Sums of squares for a spin-½ chain with XIZ, ZIX, XZ, ZX and X terms

Each site n ∈ ℤ has a spin ½, with Pauli matrices Xₙ, Yₙ, Zₙ, and

H = Σₙ [XₙZₙ₊₂ + ZₙXₙ₊₂ − XₙZₙ₊₁ − ZₙXₙ₊₁ + Xₙ].

Bound the ground-state energy per site, e, by writing H as a constant plus squares.

Bounds are rounded outwards (lower ones down, upper ones up), but values after ≈ are rounded to the nearest. Gaps come from the printed numbers.

Term by term, e ≥ −5. Anticommuting terms do better, with a term shared among its translates where that helps: (X₁Z₃ + X₃)² = 2, (Z₁X₃ − 0.5X₁Z₂ − 0.5X₂Z₃)² = 1.5 and (−0.5Z₁X₂ − 0.5Z₂X₃)² = 0.5, so e ≥ −√2 − √1.5 − √0.5 ≥ −3.347.

A square A†A has a nonnegative mean, and a Pauli string's lies in [−1, 1]. Write ≃ for equality once summed over translates.
A = 4 + X₃ − 3X₂Z₃ + X₁Z₃ + 2X₃Z₅ has A†A = 31 + 8X₃ + 4Z₅ − 6X₁X₂ − 24X₂Z₃ + 8X₁Z₃ + 16X₃Z₅ ≃ 31 + 8X₁ + 4Z₁ − 6X₁X₂ − 24X₁Z₂ + 24X₁Z₃.
B = 12 + 4X₂ + 4X₁X₂ − 5Z₁X₂ − 3Z₂X₃ + 8Z₂X₄ has B†B = 274 + 32X₁ − 40Z₁ + 96X₂ + 96X₁X₂ − 120Z₁X₂ − 72Z₂X₃ − 48X₃X₄ + 192Z₂X₄ ≃ 274 + 128X₁ − 40Z₁ + 48X₁X₂ − 192Z₁X₂ + 192Z₁X₃.
The summand of H is then ≃ (1/24) A†A + (1/192) B†B − 87/32 + (1/24) Z₁, so e ≥ −87/32 − 1/24 = −265/96 ≈ −2.7604.

A better choice:
C = 11 + 3X₃ + iY₃ + Z₃ + 2X₂X₃ − 5Z₂X₃ − 4Z₃X₄ + 4Z₁X₃ + 5Z₃X₅ has C†C = 218 + 24Z₁ + 12X₂ − 30Z₂ + 68X₃ + 16Z₃ − 8X₄ + 10X₅ + 16Z₁X₂ − 40Z₁Z₂ + 44X₂X₃ − 4X₂Z₃ − 110Z₂X₃ + 10Z₂Z₃ − 8X₃X₄ − 88Z₃X₄ − 40X₄X₅ + 88Z₁X₃ − 8Z₁Z₃ + 10X₃X₅ + 110Z₃X₅ ≃ 218 + 82X₁ + 10Z₁ − 4X₁X₂ − 4X₁Z₂ − 182Z₁X₂ − 30Z₁Z₂ + 10X₁X₃ + 198Z₁X₃ − 8Z₁Z₃.
D = 10 + 2X₃ − iY₃ + Z₃ − 5X₂Z₃ + 2Z₂Z₃ − 3X₃Z₄ + 4X₁Z₃ + 4X₃Z₅ has D†D = 176 + 8X₁ − 10X₂ + 4Z₂ + 38X₃ + 24Z₃ − 12Z₄ + 16Z₅ − 40X₁X₂ + 16X₁Z₂ + 10X₂X₃ − 100X₂Z₃ − 4Z₂X₃ + 40Z₂Z₃ − 60X₃Z₄ − 6Z₃Z₄ − 24Z₄Z₅ − 8X₁X₃ + 80X₁Z₃ + 80X₃Z₅ + 8Z₃Z₅ ≃ 176 + 36X₁ + 32Z₁ − 30X₁X₂ − 144X₁Z₂ − 4Z₁X₂ + 10Z₁Z₂ − 8X₁X₃ + 160X₁Z₃ + 8Z₁Z₃.
E = 3 + 4X₃ + 9iY₃ + 4Z₃ + 5X₂X₃ + 6iX₂Y₃ + 5X₂Z₃ − 5Z₂X₃ − 5Z₂Z₃ − 2Z₃X₄ + 2X₁Z₃ has E†E = 266 + 16X₁ + 188X₂ − 80Z₂ + 156X₃ − 108Z₃ − 16X₄ + 20X₁X₂ − 20X₁Z₂ + 168X₂X₃ − 108X₂Z₃ − 120Z₂X₃ + 60Z₂Z₃ − 36X₃X₄ − 12Z₃X₄ + 36X₁X₃ + 12X₁Z₃ − 20X₂X₄ + 20Z₂X₄ − 8X₁X₄ + 24X₁X₂X₃ − 24X₂X₃X₄ ≃ 266 + 344X₁ − 188Z₁ + 152X₁X₂ − 128X₁Z₂ − 132Z₁X₂ + 60Z₁Z₂ + 16X₁X₃ + 12X₁Z₃ + 20Z₁X₃ − 8X₁X₄.
The summand of H is then ≃ 0.00447 C†C + 0.00571 D†D + 0.00124 E†E − 2.30926 + 0.00134 X₁ + 0.0057 Z₁ + 0.0007 X₁X₂ − 0.00116 X₁Z₂ + 0.00006 Z₁X₂ + 0.0026 Z₁Z₂ − 0.01886 X₁X₃ + 0.07152 X₁Z₃ + 0.09014 Z₁X₃ − 0.00992 Z₁Z₃ + 0.00992 X₁X₄, so e ≥ −2.52118, after subtracting the sizes of the leftover strings.

Matrix-product states of bond dimension χ give e ≤ −2.167 (χ = 2) and −2.197 (χ = 4 to 32). From its unrounded means, the best has ⟨C†C⟩ = 21.7, ⟨D†D⟩ = 16 and ⟨E†E⟩ = 20. With their weights these contribute 0.097 + 0.091 + 0.025 = 0.213 to its excess of about 0.324 over −2.52118, and the leftover strings the rest. The best product state found has −2.064, which puts the correlation energy at about 0.133. Gaps to −2.197 below are fractions of that.

A semidefinite program finds the best squares built from all strings, of limited length, in a window of sites, with leftover terms of H bounded by their size:

most factors | most sites spanned | window | strings | e ≥ | gap | time
1 | 1 | 4 | 13 | −3.20501 | 758% | 0.02 s
1 | 1 | 12 | 37 | −3.20501 | 758% | 0.03 s
2 | 2 | 4 | 40 | −2.50001 | 228% | 0.04 s
2 | 2 | 10 | 112 | −2.413 | 162% | 0.4 s
2 | 3 | 6 | 100 | −2.254 | 43% | 0.3 s
3 | 3 | 4 | 112 | −2.50001 | 228% | 0.2 s
3 | 3 | 6 | 208 | −2.228 | 23% | 3 s
2 | 3 | 10 | 184 | −2.238 | 31% | 3 s

So −2.228 ≤ e ≤ −2.197. The lower bound comes from the row (3, 3, 6), by a separate certificate that is not printed. The row (2, 3, 6) falls from −2.254 to −2.265 when the squares may not use Xₙ anywhere, −2.264 without Zₙ, −2.258 without XₙXₙ₊₂, −2.258 without Yₙ, −2.258 without ZₙZₙ₊₁, −2.257 without ZₙXₙ₊₂, −2.257 without XₙZₙ₊₂ and −2.257 without the identity. Other strings, which it uses no more than these, were not tested.

uncertified mean | best row's optimum | trial state
XₙZₙ₊₂ | −0.532 | −0.516
ZₙXₙ₊₂ | −0.532 | −0.516
XₙZₙ₊₁ | 0.519 | 0.523
ZₙXₙ₊₁ | 0.519 | 0.523
Xₙ | −0.125 | −0.118
Zₙ | −0.100 | −0.101
XₙXₙ₊₁ | −0.351 | −0.378
ZₙZₙ₊₁ | −0.375 | −0.400
XₙXₙ₊₂ | 0.349 | 0.382